An exciton in a polarizable monolayer

The Rytova–Keldysh attraction with screening length r₀ = 10 is v = ∫₀^∞ e^(−t) dt/√(r² + 100t²). In excitonic units the relative motion in the continuum plane has H = −½∇² + V, with V = −v. Enclose E, the third level with angular momentum m = 0.

Bounds are rounded outwards (lower ones down, upper ones up), and coefficients so as to lower each tangent and raise the parabola. Gaps and percentages come from the printed numbers.

Near 0, v ≈ 0.1 ln(11.23/r) + 0.01r, and far out v ≈ 1/r − 100/r³. Since V ≥ −1/r, the Coulomb level with two nodes, n = 5/2, gives E ≥ −1²/(2·2.5²) = −2/25. V is convex in 1/r, so it lies above its tangent at r = 11, −0.01891 − 0.5669/r. Hence E ≥ −0.01891 − 0.5669²/(2·2.5²) ≥ −0.04463. V is concave in r², so it lies below the parabola −0.04487 + 0.0000154r² that touches at r = 30. Its frequency is ω = √0.0000308, so E ≤ −0.04487 + 5ω ≤ −0.01712.

Some values, each from the unrounded v:
r | r·v | V | tangent | parabola
0.7 | 0.199 | −0.284 | −0.829 | −0.0449
2 | 0.379 | −0.190 | −0.302 | −0.0448
5 | 0.592 | −0.118 | −0.132 | −0.0445
10 | 0.755 | −0.0755 | −0.0756 | −0.0433
20 | 0.881 | −0.0441 | −0.0473 | −0.0387
30 | 0.930 | −0.0310 | −0.0378 | −0.0310
50 | 0.968 | −0.0194 | −0.0302 | −0.00637
100 | 0.991 | −0.00991 | −0.0246 | 0.109

Temple's E ≥ ⟨H⟩ − variance/(ρ − ⟨H⟩) needs a floor ρ under all but three levels of m = 0. The tangent at r = 17, with n = 7/2, gives −0.00963 − 0.6926²/(2·3.5²) ≥ −0.02921. Counting nodes in a staircase below V gives ρ = −0.0206.

Lehmann's and Ritz's bounds from (1 + αr)exp(−αr), with a geometric sequence of α chosen afresh in each row. The moments (uncertified) are Ritz's, and the variance is that of the mixture with the highest Temple bound. Gaps are relative to the binding at the best upper bound.
functions | first α | ratio | ⟨r⟩ | ⟨v⟩ | variance | lower | upper | gap/binding | seconds, given the α
3 | 0.17 | 1.2 | 24.5 | 0.0452 | 7.9e-6 | −0.03168 | −0.03089 | 0.025 | 0.07
4 | 0.09 | 1.5 | 22.8 | 0.0493 | 2.3e-5 | −0.03174 | −0.03106 | 0.022 | 0.05
5 | 0.2 | 1.2 | 22.1 | 0.0498 | 4.4e-6 | −0.03157 | −0.03123 | 0.011 | 0.03
7 | 0.2 | 1.3 | 21.8 | 0.0503 | 1.1e-6 | −0.031331 | −0.031234 | 0.0031 | 0.07
10 | 0.2 | 1.3 | 21.9 | 0.0501 | 3.5e-7 | −0.031265 | −0.031238 | 8.6e-4 | 0.09
14 | 0.2 | 1.3 | 21.9 | 0.0501 | 6.6e-8 | −0.0312428 | −0.0312386 | 1.3e-4 | 0.1
19 | 0.1 | 1.3 | 21.9 | 0.0501 | 1.1e-8 | −0.03123965 | −0.03123876 | 2.8e-5 | 0.2

So −0.03123965 ≤ E ≤ −0.03123876. Half of the variance comes from r < 8.2 with three functions, and from r < 0.043 with 19. Relative to the binding energy, the earlier lower bounds fall short of the best upper one by 156% (Coulomb) and 43% (tangent). With reduced mass 0.2 and mean permittivity 1.5, the units are 0.397 nm and 2420 meV, and the binding is about 75.6 meV.

Varying r₀:
r₀ | tangent | parabola | lower | upper
3.5 | −0.0637 | −0.01934 | −0.044495 | −0.044486
7 | −0.0515 | −0.01813 | −0.035739 | −0.035731
10 | −0.04463 | −0.01712 | −0.031240 | −0.031238
14 | −0.03841 | −0.01589 | −0.027152 | −0.027147
28 | −0.02686 | −0.01282 | −0.019530 | −0.019528